Frustrating spins 1 on a pair of butterflies sharing a wing tip

All 7 sites have spin s = 1. H = Σ J Sᵢ·Sⱼ over 10 bonds:
J = 3 on 2–3, 2–4, 4–5, 4–6, 5–7, 6–7
J = 1 on 1–3, 1–4
J = x on 1–2, 5–6
As x rises from 0, bound the first point x* at which the ground state's total spin changes.

Bounds are rounded outwards (lower ones down, upper ones up), and the intercepts and slopes of the states' lines are rounded up. Percentages come from the printed bounds.

Write H = A + xB. For x ≤ 0, Lieb–Mattis applies to the sublattices {1,2,5,6} and {3,4,7}, of spins 4×1 = 4 and 3×1 = 3, so S = 1. Let E be the lowest energy with S = 1, and F that of the other 7 sectors. Certified diagonalization (<0.1 s) gives, at x = 0:
S | multiplets | energy ≥ | slope ⟨B⟩ ≤
0 | 36 | −24.949 | 1.162
1 | 91 | −27.113 | 1.895
2 | 105 | −24.316 | 1.732
3 | 84 | −19.874 | 1.701
4 | 49 | −13.705 | 1.790
The 3 sectors left out have energy ≥ −5.493.

Split B into solvable pieces:
  S₁·S₂ ≥ −1×(1 + 1) = −2
  S₅·S₆ ≥ −1×(1 + 1) = −2
So B ≥ −2 − 2 = −4. By Weyl, F ≥ −24.949 − 4x while E's state at x = 0 gives E ≤ −27.112 + 1.895x, so x* ≥ 2.163/5.895 ≥ 0.366.

E and F are concave, so they lie above their chords and below their states' lines ⟨A⟩ + x⟨B⟩. The spin holds while one of E's lines is under F's chords, and has changed once one of F's lines is under E's chords. A coarse scan first finds the spin changed at x = 5, so start there.
x = 5: E ≥ −25.586 with line −12.485 − 2.62x, and F ≥ −26.685 (S = 2) with line −13.572 − 2.622x.
  −27.112 + 1.895x minus F's chord is −2.163 at 0 and 9.048 at 5, so x* ≥ 5×2.163/11.211 ≥ 0.96.
  −13.572 − 2.622x minus E's chord is 13.541 at 0 and −1.096 at 5, so x* ≤ 5×13.541/14.637 ≤ 4.63.
x = 3: E ≥ −23.988 with line −23.027 − 0.32x, and F ≥ −23.484 (S = 0) with line −23.876 + 0.131x.
  −27.112 + 1.895x minus F's chord is −2.163 at 0 and 2.057 at 3, so x* ≥ 3×2.163/4.22 ≥ 1.53.
  −13.572 − 2.622x minus E's chord is 2.55 at 3 and −1.096 at 5, so x* ≤ 3 + 2×2.55/3.646 ≤ 4.40.
x = 2: E ≥ −24.002 with line −25.182 + 0.591x, and F ≥ −23.674 (S = 0) with line −24.209 + 0.269x.
  [0, 2] is safe: at worst, where two of E's lines meet at 1.93/1.304, −24.307 < −24.006.
  [2, 3] is safe: at worst, where two of E's lines meet at 2.155/0.911, −23.783 < −23.605.
  −23.027 − 0.32x minus F's chord is −0.503 at 3 and 2.058 at 5, so x* ≥ 3 + 2×0.503/2.561 ≥ 3.39.
x = 4: E ≥ −24.439 with line −22.243 − 0.548x, and F ≥ −24.112 (S = 2) with line −14.045 − 2.516x.
  [3, 4] is safe: at worst, at 4, −24.435 < −24.112.
  −22.243 − 0.548x minus F's chord is −0.323 at 4 and 1.702 at 5, so x* ≥ 4 + 1×0.323/2.025 ≥ 4.159.
  −14.045 − 2.516x minus E's chord is 0.33 at 4 and −1.039 at 5, so x* ≤ 4 + 1×0.33/1.369 ≤ 4.242.
x = 4.3: E ≥ −24.6098 with line −22.0683 − 0.591x, and F ≥ −24.8723 (S = 2) with line −13.8955 − 2.5527x.
  −22.0683 − 0.591x minus F's chord is −0.3203 at 4 and 0.2627 at 4.3, so x* ≥ 4 + 0.3×0.3203/0.583 ≥ 4.1648.
  −13.8955 − 2.5527x minus E's chord is 0.3327 at 4 and −0.26231 at 4.3, so x* ≤ 4 + 0.3×0.3327/0.59501 ≤ 4.1678.

So 4.1648 ≤ x* ≤ 4.1678. The width is 0.072% of the lower end, and Weyl's bound reached 8.8% of that end. To first order in x, S = 0 would cross at (−24.949 + 27.113)/(1.895 − 1.162) ≈ 2.95. Classical spins start to cant near 1.50. Further diagonalization finds a ground state with S = 2 at x = 4.18 and 5; S = 1, 2 or 3 (tied to rounding) at x = 10.